Bottom of the lowest band, from local energies, in a body-centred tetragonal lattice with space group I4/mmm

A particle in the infinite continuum has H = −∇² + V, where

V = −0.5 C₁ + C₂
C₁ = cos x cos z + cos y cos z
C₂ = cos x cos y

The coordinates are the phases bᵢ·r of the conventional cell's reciprocal basis, so ∇² = ∂x² + ∂y² + 0.75∂z², with energies in units of ħ²b₁²/2m. Reciprocal vectors G = (h, j, l) have integer entries with h + j + l even, and |G|² = h² + j² + 0.75l². Bound the least energy E₀, which is measured from V's mean.

Bounds are rounded outwards (lower ones down, upper ones up). Percentages come from the printed numbers.

Term by term V ≥ −(0.5×2 + 1×1) = −2, and subdividing the cell proves V ≥ v = −1.01. To improve on E₀ ≥ −1.01, write H = (∇ + ∇S)†·(∇ + ∇S) + ε, with S real and periodic. Here ε = V + ∇²S − |∇S|² is the local energy of exp(−S). The first term is nonnegative and annihilates exp(−S), so min ε ≤ E₀ ≤ max ε (Barta).

Build S from C₁ and C₂. Each symmetrized wave C below has −∇²C = tC, so its coefficient in ∇Cᵢ·∇Cⱼ is that in CᵢCⱼ times (tᵢ + tⱼ − t)/2.

wave | t | size at most
C₁ | 1.75 | 2
C₂ | 2 | 1
C₃ = cos 2z | 3 | 1
C₄ = cos 2x + cos 2y | 4 | 2
C₅ = cos x cos y cos 2z | 5 | 1
C₆ = cos 2x cos y cos z + cos x cos 2y cos z | 5.75 | 2
C₇ = cos 2x cos 2z + cos 2y cos 2z | 7 | 2
C₈ = cos 2x cos 2y | 8 | 1

C₁² = 1/2 + C₂ + (1/2) C₃ + (1/4) C₄ + C₅ + (1/4) C₇, so |∇C₁|² = 7/8 + (3/4) C₂ + (1/8) C₃ − (1/16) C₄ − (3/4) C₅ − (7/16) C₇
C₁C₂ = (1/2) C₁ + (1/2) C₆, so ∇C₁·∇C₂ = (1/2) C₁ − (1/2) C₆
C₂² = 1/4 + (1/4) C₄ + (1/4) C₈, so |∇C₂|² = 1/2 − (1/2) C₈

For S = s₁C₁ + s₂C₂, ε has mean −0.875 s₁² − 0.5 s₂², and its terms include C₁ times −0.5 − 1.75 s₁ − s₁s₂ and C₂ times 1 − 2 s₂ − 0.75 s₁².

The coefficients −2/7 and 0.5 would make ∇²S cancel V. Tuned for a term-by-term estimate, S = −0.22 C₁ + 0.48 C₂ gives
ε = −0.15755 − 0.0094 C₁ + 0.0037 C₂ − 0.00605 C₃ + 0.003025 C₄ + 0.0363 C₅ − 0.1056 C₆ + 0.021175 C₇ + 0.1152 C₈.
The waves add up to at most 0.4397 in size, so E₀ ≥ −0.598.

Tuned for the true minimum, S = −0.17 C₁ + 0.4 C₂ gives
ε = −0.1052875 − 0.1345 C₁ + 0.178325 C₂ − 0.0036125 C₃ + 0.00180625 C₄ + 0.021675 C₅ − 0.068 C₆ + 0.01264375 C₇ + 0.08 C₈.
At (0, π/2, 0), ε ≈ −0.255, and subdivision proves −0.256 ≤ ε ≤ 0.61 everywhere.

Since min ε is concave in S, it can be maximized numerically, and then proved by subdivision. The listed waves join S in order of their terms' sizes in the last ε above. The shortfall is measured from the upper end of −0.153567 ≤ E₀ ≤ −0.153566, which Ritz's method and a Schur complement give in 851 fully symmetric functions (the ground state is positive, so it has that symmetry).

waves in S | rounded coefficients of C₁, C₂ | E₀ ≥ | relative shortfall | time
C₁ and C₂ | −0.17, 0.40 | −0.251 | 63% | 93 ms
+ C₆, C₈ | −0.20, 0.46 | −0.185 | 20% | 0.9 s
+ C₃, C₄, C₅, C₇ | −0.21, 0.46 | −0.167 | 8.7% | 0.5 s
+ 8 more from the previous row's ε | −0.22, 0.47 | −0.1556 | 1.3% | 0.7 s
+ 16 more from the previous row's ε | −0.22, 0.47 | −0.15378 | 0.14% | 1.6 s

The dual of the first row minimizes the energy over densities subject only to the uncertainty relation ⟨−∇²⟩ ≥ (49/64) ⟨C₁⟩²/⟨7/8 + (3/4) C₂ + (1/8) C₃ − (1/16) C₄ − (3/4) C₅ − (7/16) C₇⟩ and those for other mixtures of C₁ and C₂. These means are uncertified:

mean of | relaxed density | ground state
C₁ | 0.17 | 0.13
C₂ | −0.32 | −0.21
−∇² | 0.16 | 0.12

Second-order perturbation theory gives −0.5²×(1/2)/1.75 − 1²×(1/4)/2 ≈ −0.1964, which is provably too low, by about 28% of |E₀|.